Ground-state bootstrap of two planar rotors with nematic coupling

The angles φⱼ have period 2π, and nⱼ = −i ∂/∂φⱼ has no cut-off. H = n₁² + n₂² + V, with
  V = cos 2φ₁ + 3 cos(φ₁ − φ₂) + cos 2φ₂ − 6 cos 3φ₁ − 6 cos(2φ₁ − 2φ₂).
Bound the ground energy E₀ on both sides.

Bounds are rounded outwards (lower ones down, upper ones up). Gaps and growth factors come from the printed numbers.

The ground state is invariant under (φ₁, φ₂) → (−φ₁, −φ₂). For an angle θ, write i[H, θ] = 2κm with [θ, m] = i, and V′ = i[m, V]. The stationarity of m sin tθ is the recursion 2κt⟨m cos tθ m⟩ = ⟨V′ sin tθ⟩ − ½κt³⟨cos tθ⟩. For instance, at t = 1:
  θ = 3φ₁: κ = 9, m = (1/3)n₁, V′ = (−2 sin 2φ₁ − 3 sin(φ₁ − φ₂) + 18 sin 3φ₁ + 12 sin(2φ₁ − 2φ₂))/3
    ⟨m cos θ m⟩ = (18 − 2⟨cos φ₁⟩ − 27⟨cos 3φ₁⟩ − 3⟨cos(2φ₁ + φ₂)⟩ + 12⟨cos(φ₁ + 2φ₂)⟩ + 2⟨cos 5φ₁⟩ + 3⟨cos(4φ₁ − φ₂)⟩ − 18⟨cos 6φ₁⟩ − 12⟨cos(5φ₁ − 2φ₂)⟩)/108
  θ = 2φ₁: κ = 4, m = 0.5n₁, V′ = −sin 2φ₁ − 1.5 sin(φ₁ − φ₂) + 9 sin 3φ₁ + 6 sin(2φ₁ − 2φ₂)
    ⟨m cos θ m⟩ = (−2 + 18⟨cos φ₁⟩ − 8⟨cos 2φ₁⟩ − 3⟨cos(φ₁ + φ₂)⟩ + 12⟨cos 2φ₂⟩ + 2⟨cos 4φ₁⟩ + 3⟨cos(3φ₁ − φ₂)⟩ − 18⟨cos 5φ₁⟩ − 12⟨cos(4φ₁ − 2φ₂)⟩)/32
  θ = 2φ₁ − 2φ₂: κ = 8, m = 0.25n₁ − 0.25n₂, V′ = −0.5 sin 2φ₁ − 1.5 sin(φ₁ − φ₂) + 0.5 sin 2φ₂ + 4.5 sin 3φ₁ + 6 sin(2φ₁ − 2φ₂)
    ⟨m cos θ m⟩ = (12 − ⟨cos 2φ₁⟩ − 3⟨cos(φ₁ − φ₂)⟩ − ⟨cos 2φ₂⟩ + 9⟨cos(φ₁ + 2φ₂)⟩ − 16⟨cos(2φ₁ − 2φ₂)⟩ + ⟨cos(4φ₁ − 2φ₂)⟩ + 3⟨cos(3φ₁ − 3φ₂)⟩ + ⟨cos(2φ₁ − 4φ₂)⟩ − 9⟨cos(5φ₁ − 2φ₂)⟩ − 12⟨cos(4φ₁ − 4φ₂)⟩)/64

For a real periodic F, H is the local energy ε = (H exp F)/exp F plus a positive form in the operators ∂ⱼ − ∂ⱼF. Take
  F = −0.14 cos 2φ₁ − 1.55 cos(φ₁ − φ₂) − 0.19 cos 2φ₂ + 0.35 cos 3φ₁ + 0.06 cos(2φ₁ − 2φ₂)
  ∂₁F = 0.28 sin 2φ₁ + 1.55 sin(φ₁ − φ₂) − 1.05 sin 3φ₁ − 0.12 sin(2φ₁ − 2φ₂)
  ∂₂F = −1.55 sin(φ₁ − φ₂) + 0.38 sin 2φ₂ + 0.12 sin(2φ₁ − 2φ₂)
  ε = −3.07955 + 0.294 cos φ₁ + 0.4856 cos 2φ₁ − 1.023 cos(φ₁ + φ₂) + 0.272 cos(φ₁ − φ₂) + 0.2736 cos 2φ₂ − 2.85 cos 3φ₁ + 1.6275 cos(2φ₁ + φ₂) − 0.126 cos(φ₁ + 2φ₂) + 0.0392 cos 4φ₁ + 0.434 cos(3φ₁ − φ₂) − 3.1175 cos(2φ₁ − 2φ₂) + 0.589 cos(φ₁ − 3φ₂) + 0.0722 cos 4φ₂ − 0.294 cos 5φ₁ − 1.6275 cos(4φ₁ − φ₂) + 0.55125 cos 6φ₁ − 0.0336 cos(4φ₁ − 2φ₂) − 0.372 cos(3φ₁ − 3φ₂) − 0.0456 cos(2φ₁ − 4φ₂) + 0.126 cos(5φ₁ − 2φ₂) + 0.0144 cos(4φ₁ − 4φ₂)
A sum of squares proves ε ≥ −9.1, so E₀ ≥ −9.1.

At level L, an operator O combines products of up to L of V's exponentials, and of up to L − 1 with one nⱼ. Every state has ⟨O†O⟩ ≥ 0, and the ground state is stationary and has ⟨O†[H, O]⟩ ≥ 0 too. The least and greatest ⟨H⟩ that they allow bound E₀, by exactly checked semidefinite duals. The gap is from the lower bound to the best trial energy, relative to the energy gained from V, −E₀ ≈ 7.25.

L | operators | lower, from ⟨O†O⟩ alone | lower | upper | gap | seconds
1 | 13 | −8.79 | −8.52 | none | 0.18 | 0.06
2 | 71 | −7.286 | −7.262 | 0.43 | 0.0021 | 4

Trial states give E₀ ≤ −6.89 (a product state) and E₀ ≤ −7.247 (all |nⱼ| ≤ 15). With constraints left out at level 2:

restriction | lower | distance from the best trial energy grows by
no exponential multiplies an nⱼ | −7.334 | ×5.8
⟨O†[H, O]⟩ ≥ 0 only at level 1, stationarity kept | −7.280 | ×2.2
no product of two exponentials | −7.46 | ×14
no new operator uses 2φ₁ | −7.323 | ×5.1
no new operator uses 2φ₂ | −7.276 | ×1.9

The constraints bound other means too. The last two columns are uncertified.

mean of | certified at level 2, with ⟨H⟩ ≤ the trial energy | an optimum of ⟨O†O⟩ ≥ 0 at level 1 | product state
cos(2φ₁ − 2φ₂) | [0.6478, 0.6533] | 0.69 | 0.59
cos(φ₁ − φ₂) | [−0.8976, −0.8878] | −0.78 | −0.87
cos 2φ₁ | [−0.495, −0.472] | −0.78 | −0.50
cos 2φ₂ | [−0.485, −0.462] | −0.71 | −0.51
cos 3φ₁ | [0.584, 0.598] | 0.65 | 0.63
n₁² | [2.372, 2.456] | 1.85 | 2.54
n₁n₂ | [−0.614, −0.571] | −0.52 | 0 within 10⁻⁴
n₂² | [1.418, 1.469] | 1.22 | 1.52

Second-order perturbation theory gives −6.750, which is provably too high. The harmonic approximation min V + ½Σω, with min V ≈ −16.147 and ω ≈ 6.05, 13.69, gives −6.277, which is provably too high.